Extinction rate of a population with infection, one-way infection, hopping and death by isolation

Each site of an infinite chain is empty (0) or holds a particle (1). Strings of adjacent sites change as follows:
1 → 0 at rate 1
10 → 11 and 01 → 11 at rate 0.25 each
10 → 11 at rate 1
10 → 01 and 01 → 10 at rate 0.25 each
010 → 000 at rate 2
Bound the gap α above the empty state: the supremum of the rates at which the mean particle number decays exponentially from every finite start.

Bounds are rounded outwards (lower ones down, upper ones up). Percentages come from the printed bounds.

Let [w] count the occurrences of a pattern w, with * for any site, and let a prime denote the expected rate of change. Empty sites can be eliminated, as in [10] = [1] − [11]. Then
[1]′ = −1.5[1] + 2.5[11] − 2[111]
[11]′ = 1.5[1] − 4[11] + 2[1*1] − 1.5[111]
[1*1]′ = 2[11] − 7[1*1] + 2.5[111] + 2[1**1] + 1.75[1*11] + 0.75[11*1] − 4[1111]
[111]′ = 1.5[11] + 1.5[1*1] − 6.5[111] + 1.5[1*11] + 0.5[11*1] − 1.5[1111]

Lower bounds. These equations need not close. It is enough to find a combination F, at least a multiple of the particle number, with F′ ≤ −γF in every finite configuration; then α ≥ γ.
- F = [1] has F′ = −1.5[1] + 2.5[11] − 2[111]. On the configurations 1, 11, 101, 111, 1001, 1011, 1101, 1111, −F′/F is 1.50, 0.25, 1.50, 0.50, 1.50, 0.67, 0.67, 0.63. In general −F′ − 0.25F = 1.25[010] + 0.75[111] ≥ 0, so α ≥ 0.25.
- F = 20[1] + 11[11] + [1*1] − 9[111] = 20[1] + 3[11] + 8[011] + [101] has F′ = −13.5[1] − 5.5[11] + 1.5[1*1] + 4.5[111] + 2[1**1] − 11.75[1*11] − 3.75[11*1] + 9.5[1111]. On the configurations 1, 11, 101, 111, 1001, 1011, 1101, 1111, −F′/F is 0.68, 0.64, 0.62, 0.61, 0.63, 0.75, 0.64, 0.64. In general −F′ − 0.57F = 0.03[1] + 0.615[11] + 2[0001] + 0.07[0010] + 0.755[0110] + 9.68[1011] + 1.75[1101] + 3.245[1111] ≥ 0, so α ≥ 0.57.

Upper bounds. Ending the process once its particles span more than 3 sites only speeds the decay. The shapes 1, 11, 101, 111 then have the generator G = [[−4.5,1.5,0,0], [2,−4,0.5,1.5], [6,0.5,−10,1.5], [0,2,1,−5]]. The vector f = (10, 20, 11, 15) has −Gf = (15, 32, 17.5, 24) ≤ 1.60f, so α ≤ 1.60. Widths 2, 4, 6, 9, 12 with f optimized give 2.50, 1.15, 0.806, 0.682, 0.6569 (the last in 4 s).

An F with F′ ≥ −γF likewise gives α ≤ γ. Linear programs over the patterns up to each length, verified in integers, give:
length | α ≥ | α ≤ | seconds
1 | 0.250 | 1.50 | 0.2
2 | 0.250 | 1.18 | 0.2
3 | 0.587 | 0.763 | 0.2
4 | 0.641 | 0.697 | 0.2
5 | 0.6492 | 0.672 | 0.4
6 | 0.6501 | 0.662 | 0.7
8 | 0.6505 | 0.6538 | 13

So 0.6505 ≤ α ≤ 0.6538, a width of 0.50% of the upper bound. Counts of single sites reach 38% of the upper bound.